Weighted Anderson clusters for a spin-½ Heisenberg strip with three sites, one square and one hexagon per cell

Each cell n ∈ ℤ has spins aₙ, bₙ and cₙ of length ½ (ħ = 1), and

H = Σₙ [aₙ·bₙ + bₙ·cₙ + aₙ·bₙ₊₁ + bₙ·cₙ₊₁ + cₙ·aₙ₊₂].

Bound the ground-state energy per cell, e, by sharing each coupling among its copies in a finite cluster, equally and then optimally.

Gaps come from the printed, rounded bounds.

If the translates of K add up to H, then e is at least K's lowest level. All bounds are verified and rounded outwards. On the consecutive sites b₁, c₁, a₂, b₂, c₂, a₃, b₃ (written b₁…b₃), equal shares give

K = (1/2) (a₂·b₂ + a₃·b₃ + b₁·c₁ + b₂·c₂) + a₂·b₃ + b₁·c₂ + c₁·a₃.

The sectors of K begin at −2.410 for total spin ½ (14 multiplets), −1.462 for 3/2 (14), −0.190 for 5/2 (6) and 1.25 for 7/2 (1). So e ≥ −2.410.

On a₁…c₃, equal shares give

K = (1/3) (a₁·b₁ + a₂·b₂ + a₃·b₃ + b₁·c₁ + b₂·c₂ + b₃·c₃) + (1/2) (a₁·b₂ + a₂·b₃ + b₁·c₂ + b₂·c₃) + c₁·a₃.

The sectors of K begin at −2.221002 for total spin ½ (42 multiplets), −1.717 for 3/2 (48), −1.090 for 5/2 (27), 0.030 for 7/2 (8) and 1.25 for 9/2 (1). So e ≥ −2.222.

The lowest multiplet has ⟨a₁·b₁⟩ = −0.34, ⟨a₂·b₂⟩ = −0.25 and ⟨a₃·b₃⟩ = −0.08; ⟨b₁·c₁⟩ = −0.08, ⟨b₂·c₂⟩ = −0.25 and ⟨b₃·c₃⟩ = −0.34; ⟨a₁·b₂⟩ = −0.43 and ⟨a₂·b₃⟩ = −0.61; ⟨b₁·c₂⟩ = −0.61 and ⟨b₂·c₃⟩ = −0.43. To first order, moving part of a positive coupling to a copy with a higher mean raises the level. Optimizing and rounding gives

K = 0.1 a₁·b₁ + 0.4 a₂·b₂ + 0.5 a₃·b₃ + 0.5 b₁·c₁ + 0.4 b₂·c₂ + 0.1 b₃·c₃ + 0.9 a₁·b₂ + 0.1 a₂·b₃ + 0.1 b₁·c₂ + 0.9 b₂·c₃ + c₁·a₃.

The sectors of K begin at −2.021 for total spin ½, −2.043 for 3/2, −1.759 for 5/2, −0.445 for 7/2 and 1.25 for 9/2. So e ≥ −2.043. This cluster's −2.025 in the table below uses the shares before rounding.

Matrix-product states of bond dimension χ give e ≤ −1.163 (χ = 2), −1.311 (χ = 4), −1.477 (χ = 8), −1.622 (χ = 16), −1.655 (χ = 32) and −1.666 (χ = 48). For 10 of the 22 clusters tried, picked by their results, the table has the lower bound with equal shares, that level's total spin, and the bound with optimized shares. A gap is the distance to −1.666 as a fraction of |e| ≈ 1.666.

cluster | spins | states | equal shares | total spin | gap | optimized | gap | time
b₁…b₃ | 7 | 128 | −2.410 | ½ | 45% | −2.393 | 44% | 0.03 s
a₁…b₃ | 8 | 256 | −2.420 | 0 | 45% | −2.391 | 44% | 0.06 s
a₁…c₃ | 9 | 512 | −2.222 | ½ | 33% | −2.025 | 22% | 0.1 s
a₁…a₄ | 10 | 1024 | −2.086 | 0 | 25% | −1.949 | 17% | 0.2 s
b₁…b₄ | 10 | 1024 | −2.145 | 0 | 29% | −2.004 | 20% | 0.2 s
c₁…c₄ | 10 | 1024 | −2.086 | 0 | 25% | −1.949 | 17% | 0.2 s
c₁…a₅ | 11 | 2048 | −1.948 | ½ | 17% | −1.876 | 13% | 0.1 s
a₁…c₄ | 12 | 4096 | −1.946 | 0 | 17% | −1.850 | 11% | 0.5 s
a₁…a₅ | 13 | 8192 | −1.908 | ½ | 15% | −1.833 | 10% | 0.8 s
a₁…b₅ | 14 | 16384 | −1.891 | 0 | 14% | −1.801 | 8.1% | 2 s

So −1.801 ≤ e ≤ −1.666. The lower bound comes from the row a₁…b₅, by a separate certificate that is not printed. Optimized, c₁…a₅ already beats the −1.891 of 14 spins with equal shares.

On a₁…b₅, the rounded shares below, listed from left to right, prove e ≥ −1.802. This cluster's −1.801 in the table above uses the shares before rounding. At the optimum, some state of the lowest level gives all copies of a term one mean. The means are uncertified.

term | copies' means at equal shares | new shares | common mean at the optimum | trial state
aₙ·bₙ | −0.44, −0.18, −0.17, −0.12, −0.33 | 0.04, 0.23, 0.35, 0.3, 0.08 | −0.277 | −0.299
bₙ·cₙ | −0.18, −0.29, −0.20, −0.57 | 0.1, 0.46, 0.36, 0.08 | −0.272 | −0.299
aₙ·bₙ₊₁ | −0.43, −0.56, −0.27, −0.53 | 0.26, 0.26, 0.21, 0.27 | −0.397 | −0.333
bₙ·cₙ₊₁ | −0.46, −0.36, −0.32 | 0.27, 0.47, 0.26 | −0.399 | −0.333
cₙ·aₙ₊₂ | −0.62, −0.38, −0.52 | 0.2, 0.55, 0.25 | −0.455 | −0.402

Periodic rings have the uncertified energies per cell −1.2125 for 3 cells (above [−1.801, −1.666]), −1.4900 for 4 (above) and −1.6091 for 5 (above).

With coupling J on cₙ·aₙ₊₂, the cluster a₁…c₃ has these rounded best shares. The upper bounds use χ ≤ 16.

J | equal-share bound | shares of aₙ·bₙ | bₙ·cₙ | aₙ·bₙ₊₁ | bₙ·cₙ₊₁ | e ≥ | e ≤
0.25 | −1.683 | 0.15, 0.6, 0.25 | 0.25, 0.6, 0.15 | 0.85, 0.15 | 0.15, 0.85 | −1.581 | −1.415
0.5 | −1.859 | 0.1, 0.55, 0.35 | 0.35, 0.55, 0.1 | 0.85, 0.15 | 0.15, 0.85 | −1.716 | −1.462
1.5 | −2.590 | 0.1, 0.4, 0.5 | 0.5, 0.4, 0.1 | 0.9, 0.1 | 0.1, 0.9 | −2.372 | −1.837
2 | −2.962 | 0.1, 0.3, 0.6 | 0.6, 0.3, 0.1 | 0.9, 0.1 | 0.1, 0.9 | −2.713 | −2.086